Casimir bounds for Mn₁₂ as a 12-site fragment of the triangular lattice

All 12 sites are Mn³⁺ (s = 2). H = Σ J Sᵢ·Sⱼ over 19 bonds (model values, cm⁻¹):
J = 6 on 1–4, 2–3, 2–7, 3–8, 5–6, 5–10, 6–11, 7–8, 9–12, 10–11
J = 4 on 1–5, 2–6, 3–7, 4–5, 6–7, 6–10, 7–11, 8–9, 8–12
Bound E₀, the lowest of its 2.4×10⁸ energies, by splitting H into solvable pieces.

Bounds are rounded outwards (lower ones down, upper ones up). Gaps, the slack and its shares come from the printed numbers.

If H is a sum of pieces, E₀ is at least the sum of their lowest eigenvalues. S(A) sums the spins on the sites A, so S(A)² = Σ s(s+1) + 2Σ Sᵢ·Sⱼ. Two such spins of sizes a and b, coupled to c (written a ⊗ b → c), have S(A)·S(B) = [c(c+1) − a(a+1) − b(b+1)]/2. Images are under the 8 symmetries generated by (9 12), (1 4) and (1 9)(2 11)(3 10)(4 12)(5 8)(6 7).

Minimizing each bond, E₀ ≥ −10×6×2×(2 + 1) − 9×4×2×(2 + 1) = −576. That would need S₆·S(2,5,7,10,11) = −5×6 = −30, below its minimum −22.

A star is a site with some of its neighbours. A linear program shares the couplings among stars:
  4 S₅·S(1,4,6,10) ≥ −4×2×(8 + 1) = −72; likewise S₈·S(3,7,9,12)
  2 S₆·S(5,7,10,11) ≥ −2×2×(8 + 1) = −36; likewise S₇·S(2,3,6,8)
  4 S₂·S(3,6,7) ≥ −4×2×(6 + 1) = −56; likewise S₁₁·S(6,7,10)
  2 S₃·S(2,7,8) ≥ −2×2×(6 + 1) = −28; likewise S₁₀·S(5,6,11)
  6 S₁·S₄ ≥ −6×2×(2 + 1) = −36; likewise S₉·S₁₂
Pairs in several pieces get their full J: 4 + 2 = 6 on 2–3, 2–7, 3–8, 5–6; 2×2 = 4 on 3–7, 6–7 (and pairs equivalent by symmetry). So E₀ ≥ −2×72 − 2×36 − 2×56 − 2×28 − 2×36 = −456. No weights do better: ⟨Sᵢ·Sⱼ⟩ = −6 on 1–4, 2–3, 5–6, 7–8, 9–12, 10–11; −4 on 1–5, 2–6, 2–7, 3–7, 3–8, 4–5, 5–10, 6–7, 6–10, 6–11, 7–11, 8–9, 8–12 obeys all such inequalities at this energy. But it makes S(1,4,5)² = 18 + 2×(−6 − 2×4) = −10, below its minimum 0.

Adding triangles:
  2 S(1,4,5)² ≥ 0; likewise S(8,9,12)²
  2 S₂·S(3,6) ≥ −2×2×(4 + 1) = −20; likewise S₁₁·S(7,10)
  2 S(2,3,7)² ≥ 0; likewise S(6,10,11)²
  S(2,6,7)² ≥ 0; likewise S(6,7,11)²
  6 S₅·S(6,10) ≥ −6×2×(4 + 1) = −60; likewise S₈·S(3,7)
  2 S₁·S₄ ≥ −2×2×(2 + 1) = −12; likewise S₉·S₁₂
Pairs in several pieces get their full J: 4 + 2 = 6 on 1–4, 2–3, 2–7; 2×2 = 4 on 2–6, 6–7 (and pairs equivalent by symmetry). Subtract the squares' s(s+1) terms, 30×6 = 180. So E₀ ≥ −2×20 − 2×60 − 2×12 − 180 = −364. Bicliques such as S(2,7)·S(3,6) gain nothing.

S(A)², S(B)² and S(A)·S(B) commute, so mixed pieces are solvable too, bonded or not:
  −(21/16) S(1,4)·S(5,6,10) + (63/64) S(1,4)² + (9/32) S(5,6,10)² is least at 4 ⊗ 6 → 10: −(21/16)×24 + (63/64)×20 + (9/32)×42 = 0 [2 images]
  (63/16) S₅·S(1,4,6,10) + (21/32) S(1,4,6,10)² is least at 2 ⊗ 6 → 4: (63/16)×(−14) + (21/32)×42 = −441/16 [2 images]
  4 S₂·S(3,6,7) + (2/3) S(3,6,7)² is least at 2 ⊗ 6 → 4: 4×(−14) + (2/3)×42 = −28 [2 images]
  (3/2) S(2,8)·S(3,7) + (15/16) S(3,7)² is least at 4 ⊗ 4 → 0: (3/2)×(−20) + (15/16)×20 = −45/4 [2 images]
  (1/2) S₂·S(3,7) + (1/8) S(3,7)² is least at 2 ⊗ 4 → 2: (1/2)×(−10) + (1/8)×20 = −5/2 [2 images]
  −(4/3) S₃·S(6,7) + (1/3) S(6,7)² is least at 2 ⊗ 4 → 6: −(4/3)×8 + (1/3)×20 = −4 [2 images]
  (11/8) S₅·S(1,4) + (87/64) S(1,4)² is least at 2 ⊗ 1 → 1: (11/8)×(−3) + (87/64)×2 = −45/32 [2 images]
Pairs in several pieces get their full J: 87/32 + 63/32 + 21/16 = 6 on 1–4; 63/16 + 11/8 − 21/16 = 4 on 1–5; 21/16 − 21/16 = 0 on 1–6, 1–10; 4 + 3/2 + 1/2 = 6 on 2–3, 2–7; 4/3 − 4/3 = 0 on 3–6; 15/8 + 4/3 + 21/16 + 9/16 + 1/4 − 4/3 = 4 on 3–7; 63/16 + 3/2 + 9/16 = 6 on 3–8, 5–6; 2×4/3 + 2×2/3 = 4 on 6–7 (and pairs equivalent by symmetry). Subtract the squares' s(s+1) terms, (1243/48)×6 = 1243/8. So E₀ ≥ −2×441/16 − 2×28 − 2×45/4 − 2×5/2 − 2×4 − 2×45/32 − 1243/8 = −4877/16.

Any state's mean energy bounds E₀ from above. A collinear state with 3, 4, 6, 7, 9, 10 down frustrates 1–5, 3–7, 6–7, 6–10, 8–12 and gives −10×24 − 4×16 + 5×16 = −224. In a coupled state Sᵢ acts as gᵢS(A) (projection theorem), with g = 1 at first. Joining A to B adds the energy K times the product S(A)·S(B), where K = Σ J gᵢgⱼ over the bonds between them:
  Align S(2,8) to 4: g = 1/2.
  Align S(3,7) to 4: g = 1/2, inner bonds 4×4 = 16.
  Align S(5,11) to 4: g = 1/2.
  Align S(6,10) to 4: g = 1/2, inner bonds 4×4 = 16.
  S₉ with S₁₂, 2 ⊗ 2 → 0: product (0 − 6 − 6)/2 = −6, K = 6, energy −36.
  S₁ with S₄, 2 ⊗ 2 → 1: product (2 − 6 − 6)/2 = −5, K = 6, energy −30; g scales by 1/2 and 1/2.
  S(1,4) with S(6,10), 1 ⊗ 4 → 5: product (30 − 2 − 20)/2 = 4, K = 0, energy 0; g scales by (2 + 4)/30 = 1/5 and 4/5.
  S(1,4,6,10) with S(5,11), 5 ⊗ 4 → 1: product (2 − 30 − 20)/2 = −24, K = 2×4×(1/10)×(1/2) + 4×6×(2/5)×(1/2) = 5.2, energy −124.8; g scales by (30 − 24)/2 = 3 and −2.
  S(1,4,5,6,10,11) with S(3,7), 1 ⊗ 4 → 5: product (30 − 2 − 20)/2 = 4, K = 4×(1/2)×(6/5) + 4×(−1)×(1/2) = 0.4, energy 1.6; g scales by (2 + 4)/30 = 1/5 and 4/5.
  S(1,3…7,10,11) with S(2,8), 5 ⊗ 4 → 1: product (2 − 30 − 20)/2 = −24, K = 4×6×(2/5)×(1/2) + 4×(6/25)×(1/2) = 5.28, energy −126.72.
So E₀ ≤ 2×16 − 36 − 30 − 124.8 + 1.6 − 126.72 = −283.92, with S = 1 carried by S(1…8,10,11).

method | certified E₀ | relative gap to −292.07
19 bonds | ≥ −576.00 | 97.2%
+ 94 stars | ≥ −456.00 | 56%
+ 8 triangles | ≥ −364.00 | 25%
+ 5 bicliques | ≥ −364.00 | 25%
14 pieces as above | ≥ −304.82 | 4.4%
SDP, ⟨O†O⟩ ≥ 0 for O linear in the spins (26 moments, <0.1 s) | ≥ −352.01 | 21%
SDP, O quadratic (654 moments, 0.7 s) | ≥ −293.66 | 0.54%
collinear | ≤ −224.00 | 23%
coupled | ≤ −283.92 | 2.8%
matrix-product state (80 multiplets kept, S = 2, 5 s) | ≤ −292.07 | 0

Uncertified ⟨Sᵢ·Sⱼ⟩, averaged over images, in the matrix-product state (coupled state in brackets): −5.00 (−5.50) on 1–4, −1.15 (−0.60) on 1–5, −4.78 (−4.80) on 2–3, −3.81 (−2.44) on 2–6, −4.66 (−4.80) on 2–7, 3.94 (4.00) on 3–7, −4.78 (−4.80) on 3–8, −4.76 (−4.80) on 5–6, 3.25 (2.40) on 6–7. The last split's slack, −292.07 + 304.8125 = 12.7425, divides among its pieces by how far their means in that state (from unrounded correlations) exceed their minima:
piece | mean | minimum | share with images
−1.3125 S(1,4)·S(5,6,10) + (63/64) S(1,4)² + (9/32) S(5,6,10)² | 2.0 | 0 | 31%
1.5 S(2,8)·S(3,7) + 0.9375 S(3,7)² | −9.82 | −11.25 | 22%
1.375 S₅·S(1,4) + (87/64) S(1,4)² | −0.44 | −45/32 | 15%
4 S₂·S(3,6,7) + (2/3) S(3,6,7)² | −27.23 | −28 | 12%
−(4/3) S₃·S(6,7) + (1/3) S(6,7)² | −3.30 | −4 | 11%
0.5 S₂·S(3,7) + 0.125 S(3,7)² | −2.24 | −2.5 | 4%
3.9375 S₅·S(1,4,6,10) + (21/32) S(1,4,6,10)² | −27.32 | −27.5625 | 4%
Rounding makes the shares total 99%.